Ground-space overlaps and the gap of a spin-2 chain with a deformed double valence bond

On an infinite chain with the spin-2 states |2⟩, |1⟩, |0⟩, |−1⟩, |−2⟩, Ω has amplitudes ⋯A(s₁)A(s₂)⋯, where
A(2) = [[0,0,3], [0,0,0], [0,0,0]]
A(1) = [[0,2,0], [0,0,−2], [0,0,0]]
A(0) = [[1,0,0], [0,−3,0], [0,0,1]]
A(−1) = [[0,0,0], [−1,0,0], [0,1,0]]
A(−2) = [[0,0,0], [0,0,0], [1,0,0]]
In H = Σhᵢ, each h projects 2 adjacent sites on the kernel of their density matrix in Ω. Bound the bulk gap Δ.

All bounds are rounded outwards (lower ones down, upper ones up). Percentages come from the printed bounds.

The entries of A(s₁)A(s₂) give the 2-site states that occur in Ω:
(1,1): 3|2,−2⟩ − 2|1,−1⟩ + |0,0⟩
(1,2): 3|2,−1⟩ − 6|1,0⟩ + 2|0,1⟩
(1,3): 3|2,0⟩ − 4|1,1⟩ + 3|0,2⟩
(2,1): −2|1,−2⟩ + 3|0,−1⟩ − |−1,0⟩
(2,2): −2|1,−1⟩ + 9|0,0⟩ − 2|−1,1⟩
(2,3): −2|1,0⟩ + 6|0,1⟩ − 3|−1,2⟩
(3,1): |0,−2⟩ − |−1,−1⟩ + |−2,0⟩
(3,2): |0,−1⟩ − 3|−1,0⟩ + 2|−2,1⟩
(3,3): |0,0⟩ − 2|−1,1⟩ + 3|−2,2⟩
They span 9 of 25 dimensions. Products of length 2 span all 3×3 matrices and 3 sites have exactly 9 zero-energy states. So on any longer stretch those differ only by their end indices, and Ω is the infinite chain's only one.

Lower bounds. Let εₘ be the least nonzero level of m consecutive terms with open ends. Terms more than 1 apart commute, so their products are ≥ 0, and ‖h‖ ≤ 1. Squaring the block and adding its translates, as Knabe did, then gives Δ ≥ (mεₘ − 1)/(m − 1), which no length below makes positive. A semidefinite program also finds a γ for which H² − γH splits into positive m-term pieces and positive distant products, so Δ ≥ γ.
m | largest matrix | εₘ ≥ | unknowns in the program | γ | seconds
2 | 19 | 0.0698 | 21 | fails (≈ −0.68) | 0.05
3 | 85 | 0.0717 | 768 | 0.00133 | 1
4 | 381 | 0.0673 | – | not run | 0.6

The transfer map E(X) = ΣA(s)XA(s)ᵀ is [[1,4,9], [1,9,4], [1,1,1]] on X₁₁,X₂₂,X₃₃, [[−3,−4], [−1,−3]] on X₁₂,X₂₃ (likewise transposed) and 1 on X₁₃ (likewise transposed). From (x + 5)²(x + 1)²(x − 1)²(x³ − 11x² + 2x + 55) = 0 its top eigenvalue is λ = 10.29, with left eigenvector L = diag(1, 5.813, 3.473) and right R = diag(1, 1.674, 0.2879). The next in modulus is −5, so the correlation length is 1.39.

Inner products of n-site ground states are entries of Eⁿ, here block by block:
E²: [[14,49,34], [14,89,49], [3,14,14]]; [[13,24], [6,13]]; 1
E³: [[97,531,356], [152,906,531], [31,152,97]]; [[−63,−124], [−31,−63]]; 1
They fix δ = ‖G_XY G_YZ − G_XYZ‖, where G projects on the zero-energy states of adjacent stretches X, Y, Z. Following Fannes, Nachtergaele and Werner, cover the chain by blocks XY of m terms, s = |X| = |Z| sites apart. Each is at least εₘ(1 − G), and those projectors add up to an operator with gap at least 1 − 2δ. Averaging over the s placements gives Δ ≥ (s/m)εₘ(1 − 2δ):
2+1+2 sites: δ ≤ 0.79, no bound
2+2+2 sites: δ ≤ 0.403, Δ ≥ (2/3)·0.0717·0.194 ≥ 0.00927
3+2+3 sites: δ ≤ 0.416, Δ ≥ (3/4)·0.0673·0.168 ≥ 0.00847
Nachtergaele's martingale method instead sorts an excitation by the leftmost site Z at which it leaves the ground space. If YZ has n sites and m terms, X is infinite and δ√n < 1, then Δ ≥ εₘ(1 − δ√n)²/m:
∞+2+1 sites: δ ≤ 0.399, δ√3 ≤ 0.692, Δ ≥ 0.0698·0.308²/2 ≥ 0.00331
∞+3+1 sites: δ ≤ 0.204, δ√4 ≤ 0.408, Δ ≥ 0.0717·0.592²/3 ≥ 0.00837
∞+4+1 sites: δ ≤ 0.0996, δ√5 ≤ 0.223, Δ ≥ 0.0673·0.777²/4 ≥ 0.0101

One site has density matrix [[0.0215,0,0,0,0], [0,0.111,0,0,0], [0,0,0.742,0,0], [0,0,0,0.0964,0], [0,0,0,0,0.0288]], whose diagonal entries add up to 1 before rounding. A single mode Σₓe^(ikx)(Oₓ − ⟨O⟩)Ω is orthogonal to Ω, so Δ is at most its energy f/S, where f and S are the Fourier sums over all x of ⟨O₀†HOₓ⟩ and of the connected Cₓ = ⟨O₀†Oₓ⟩. Cₓ and S come from unrounded values. The 9 best distinct bounds from Sᶻ and the |s⟩⟨t|, with k the best multiple of π/2 or π/3 for each O:
O | ⟨O⟩ | C₀, C₁, C₂ | f | k | S | Δ ≤
Sᶻ | 0 | 0.408, −0.244, 0.0475 | 0.2010 − 0.2010 cos k | π | 1.014 | 0.397
|1⟩⟨0| | 0 | 0.742, −0.0324, 0.0372 | 0.4393 + 0.1145 cos k | π | 0.9611 | 0.338
|1⟩⟨−1| | 0 | 0.0964, 0.0314, 0.00305 | 0.08752 + 0.02666 cos k | 0 | 0.1658 | 0.689
|0⟩⟨2| | 0 | 0.0215, 0.00209, 0.000203 | 0.018471 + 0.00030165 cos k | 0 | 0.026109 | 0.720
|0⟩⟨1| | 0 | 0.111, −0.0324, 0.0372 | 0.0588 + 0.00561 cos k | π | 0.330 | 0.162
|0⟩⟨0| | 0.742 | 0.191, 0.0856, 0.0228 | 0.1576 + 0.07289 cos k | 0 | 0.4242 | 0.544
|0⟩⟨−1| | 0 | 0.0964, −0.0281, 0.0359 | 0.0433 + 0.00420 cos k | π | 0.302 | 0.130
|0⟩⟨−2| | 0 | 0.0288, 0.00280, 0.000272 | 0.02013 + 0.0004043 cos k | 0 | 0.03499 | 0.587
|−1⟩⟨0| | 0 | 0.742, −0.0281, 0.0359 | 0.594 + 0.152 cos k | π | 0.948 | 0.467
Optimizing a plane wave of one tensor that replaces the A's on 1, 2, 3 sites (36, 180, 900 parameters, 7 s) gives Δ ≤ 0.0591, 0.0497, 0.0479 at k = π.

So 0.0101 ≤ Δ ≤ 0.0479, a width of 79% of the upper bound. Overlapping blocks reach 19% of the upper bound, and the martingale method 21%.